Casimir bounds for a Heisenberg magnet on an infinite decorated chain of three sites per cell

Site i has spin sᵢ and spin vector Sᵢ (ħ = 1). H is the sum of h over all shifts of the site numbers by multiples of 3. Enclose the ground-state energy per cell, e₀, for
  (a) h = S₁·S₂ + S₁·S₅ + S₂·S₃ + S₂·S₆ + S₃·S₅, with all spins 1
  (b) h = S₁·S₂ + S₁·S₅ + S₂·S₃ + S₂·S₆ + S₃·S₅, with spin 2 on sites 1 and 3; 3/2 on site 2
  (c) h = 2S₁·S₂ + 2S₁·S₅ + S₂·S₃ + S₂·S₆ + 2S₃·S₅, with all spins 1/2
  (d) h = S₁·S₂ + S₁·S₅ + S₂·S₃ + S₂·S₆ + S₃·S₅, with spin 1/2 on sites 1 and 2; 5/2 on site 3

Bounds are rounded outwards (lower ones down, upper ones up). Percentages come from the rounded numbers as printed.

(a) Giving each term its own lowest eigenvalue, e₀ ≥ −10. Larger blocks can do better, and the addition of angular momenta solves some of them. Translates of a term count as the same term.

If the spins of two groups of sites add up to p ≥ q, the scalar product of their spin vectors is at least −q(p + 1). Allowing stars (a site with some of its neighbours), write h as the sum of the left sides in
  S₅·(S₁ + S₃ + S₄ + S₆ + S₉) ≥ −1·6 = −6
So e₀ ≥ −6. Allowing bipartite blocks (two groups with every bond between them) gains nothing.

For an upper bound, take the state, repeated every six sites, with
  S₄ + S₆ + S₇ + S₉ (spin 4) and S₈ coupled to spin 3 down, with scalar product −5 and ⟨S₄ᶻ⟩ = ⟨S₆ᶻ⟩ = ⟨S₇ᶻ⟩ = ⟨S₉ᶻ⟩ = −15/16, ⟨S₈ᶻ⟩ = 3/4
  S₅ᶻ = 1
In a group of sites at its largest spin p, Sᵢ acts as sᵢ/p times the group's spin, and an inner bond gives sᵢsⱼ. The moments follow from a rule: if spins p and q are coupled to total spin S with Sᶻ = S, the first has the mean z component [S(S+1) + p(p+1) − q(q+1)]/(2S + 2). A bond between separate factors of the state gives ⟨Sᵢᶻ⟩⟨Sⱼᶻ⟩. Two cells give e₀ ≤ [−5/4 − 15/16 − 5/4 + (3/4)·(−15/16) − 15/16 − 15/16 − 5/4 − 15/16 − 15/16 − 5/4]/2 = −665/128 ≤ −5.1953.

Hence −6 ≤ e₀ ≤ −5.1953, a gap of 15% of the trial energy's depth below the spectrum's mean (at 0). A ring of 9 sites gives −5.954 (uncertified).

(b) Term by term, e₀ ≥ −45/2.

Allowing stars, write h as the sum of the left sides in
  S₅·(S₁ + S₃ + S₄ + S₆ + S₉) ≥ −(3/2)·11 = −33/2
So e₀ ≥ −33/2 = −16.5. Allowing bipartite blocks gains nothing.

For an upper bound, take the state, repeated every three sites, with
  S₁ᶻ = S₃ᶻ = 2, S₂ᶻ = −3/2
This gives ⟨h⟩ = 2·(−3/2) + 2·(−3/2) + (−3/2)·2 + (−3/2)·2 + 2·(−3/2) = −15.

Hence −16.5 ≤ e₀ ≤ −15, a gap of 10% of the trial energy's depth below the spectrum's mean (at 0).

(c) Term by term, e₀ ≥ −6.

Allowing stars, write h as the sum of the left sides in
  S₅·(S₁ + S₃ + S₄) ≥ −(1/2)·(5/2) = −5/4
  S₅·(S₁ + S₃ + S₄ + S₆ + S₉) ≥ −(1/2)·(7/2) = −7/4
The shared terms add up: 1 + 1 = 2 for S₁·S₅, S₃·S₅, S₁·S₂. So e₀ ≥ −3. Allowing bipartite blocks gains nothing.

For an upper bound, take the state, repeated every six sites, with
  S₁ + S₄ + S₆ + S₉ (spin 2) and S₅ + S₈ (spin 1) coupled to spin 1 up, with scalar product −3 and ⟨S₁ᶻ⟩ = ⟨S₄ᶻ⟩ = ⟨S₆ᶻ⟩ = ⟨S₉ᶻ⟩ = 3/8, ⟨S₅ᶻ⟩ = ⟨S₈ᶻ⟩ = −1/4
Two cells give e₀ ≤ [2·(3/8)·(−1/4) + 2·(−3/8) − 3/8 + (−1/4)·(3/8) + 2·(3/8)·(−1/4) + 2·(−3/8) + 2·(−3/8) − 3/8 − 3/8 + 2·(−3/8)]/2 = −147/64 ≤ −2.2968.

Hence −3 ≤ e₀ ≤ −2.2968, a gap of 31% of the trial energy's depth below the spectrum's mean (at 0). A ring of 12 sites gives −2.805.

(d) Term by term, e₀ ≥ −27/4.

Allowing stars, write h as the sum of the left sides in
  S₅·(S₁ + S₃ + S₄ + S₆ + S₉) ≥ −(1/2)·(19/2) = −19/4
So e₀ ≥ −19/4 = −4.75. Allowing bipartite blocks gains nothing.

For an upper bound, take the state, repeated every six sites, with
  S₄ + S₇ + S₉ + S₁₂ (spin 6) and S₈ + S₁₁ (spin 1) coupled to spin 5 down, with scalar product −7 and ⟨S₄ᶻ⟩ = ⟨S₇ᶻ⟩ = −35/72, ⟨S₈ᶻ⟩ = ⟨S₁₁ᶻ⟩ = 5/12, ⟨S₉ᶻ⟩ = ⟨S₁₂ᶻ⟩ = −175/72
Two cells give e₀ ≤ [−7/24 − 7/24 − 35/24 − 35/24 − 35/24 + (−35/72)·(5/12) − 7/24 − 35/24 + (5/12)·(−175/72) + (−175/72)·(5/12)]/2 = −7721/1728 ≤ −4.4681.

Hence −4.75 ≤ e₀ ≤ −4.4681, a gap of 6.3% of the trial energy's depth below the spectrum's mean (at 0). A ring of 9 sites gives −4.747.